An electron in an island with two mirror planes and 7 facets

In nm, the crystal is cut out by z ≥ 0, x ≤ 5, y ≤ 6 and y + 2z ≤ 8, with their images under sign changes of x and y. Bound the lowest eigenvalue λ of the continuum −∇² with hard walls, and the confinement energy 38.1λ/m meV for an effective mass of m = 0.2 electron masses.

Bounds are rounded outwards (lower ones down, upper ones up). Gaps, percentages and energies in meV come from the printed bounds.

facet | copies | corners | area | distance from (0, 0, 2) | copies×area/distance
z = 0 | 1 | (−5, −6, 0), (5, −6, 0), (5, 6, 0), (−5, 6, 0) | 120 | 2 | 60
x = 5 | 2 | (5, −6, 1), (5, −6, 0), (5, 6, 0), (5, 6, 1), (5, 0, 4) | 30 | 5 | 12
y = 6 | 2 | (−5, 6, 0), (−5, 6, 1), (5, 6, 1), (5, 6, 0) | 10 | 6 | 10/3
y + 2z = 8 | 2 | (−5, 0, 4), (5, 0, 4), (5, 6, 1), (−5, 6, 1) | 30√5 | 4√5/5 | 75

The volume is 80 + 100 + 40 + 80 = 300, and a ball of that volume has a lower level (Faber–Krahn), so λ ≥ 0.5722. A trial state that is constant on scaled copies of the surface gives λ ≤ π²Σ(area/distance)/(3×volume) ≈ π²×150.33/(3×300.00), at most 1.649.

The section at height z has the area S = 120 for 0 ≤ z ≤ 1 and 160 − 40z for 1 ≤ z ≤ 4. By Faber–Krahn in the plane it costs at least V = (2.4048255…)²π/S, so the lowest level of −f″ + Vf is a lower bound. With each slab's least V, integrate −f″ + Vf = 0.862f downwards from f(4) = 0:

down to z | largest S | V ≥ | −f′/f
3.75 | 10.00 | 1.81 | 4.08
3.5 | 20.00 | 0.908 | 2.03
3.25 | 30.00 | 0.605 | 1.30
3 | 40.00 | 0.454 | 0.901
2.75 | 50.00 | 0.363 | 0.632
2.5 | 60.00 | 0.302 | 0.422
2.25 | 70.00 | 0.259 | 0.244
2 | 80.00 | 0.227 | 0.078
1.75 | 90.00 | 0.201 | −0.088
1.5 | 100.0 | 0.181 | −0.267
1.25 | 110.0 | 0.165 | −0.475
1 | 120.0 | 0.151 | −0.746
0.75 | 120.0 | 0.151 | −1.14
0.5 | 120.0 | 0.151 | −1.86
0.25 | 120.0 | 0.151 | −3.88
0 | 120.0 | 0.151 | −253

With no node, λ ≥ 0.862. Among states even under x → −x and y → −y, Liu's Crouzeix–Raviart bound (13417 faces) puts the first two levels above 1.00 and 1.55. Given the second, Lehmann–Goerisch turns each Ritz upper bound into a lower one, here with polynomials on 69 tetrahedra:

degree | functions | lower | upper | gap/upper | time
2 | 84 | 1.01 | 1.21 | 17% | 10 ms
3 | 291 | 1.1458 | 1.1528 | 0.61% | 30 ms
4 | 700 | 1.15038 | 1.15123 | 0.074% | 80 ms
6 | 2400 | 1.150987 | 1.151042 | 0.0048% | 0.4 s

With 1.150987 ≤ λ ≤ 1.151042, the energy is 219.263 to 219.274 meV, of which Faber–Krahn proves 50% and the slices 75%. The lowest level that is odd under x → −x lies in [1.4454, 1.4478], by the same method, so it is 56.07 to 56.55 meV higher. The lowest level that is odd under y → −y lies in [1.8275, 1.8341], by the same method, so it is 128.8 to 130.2 meV higher.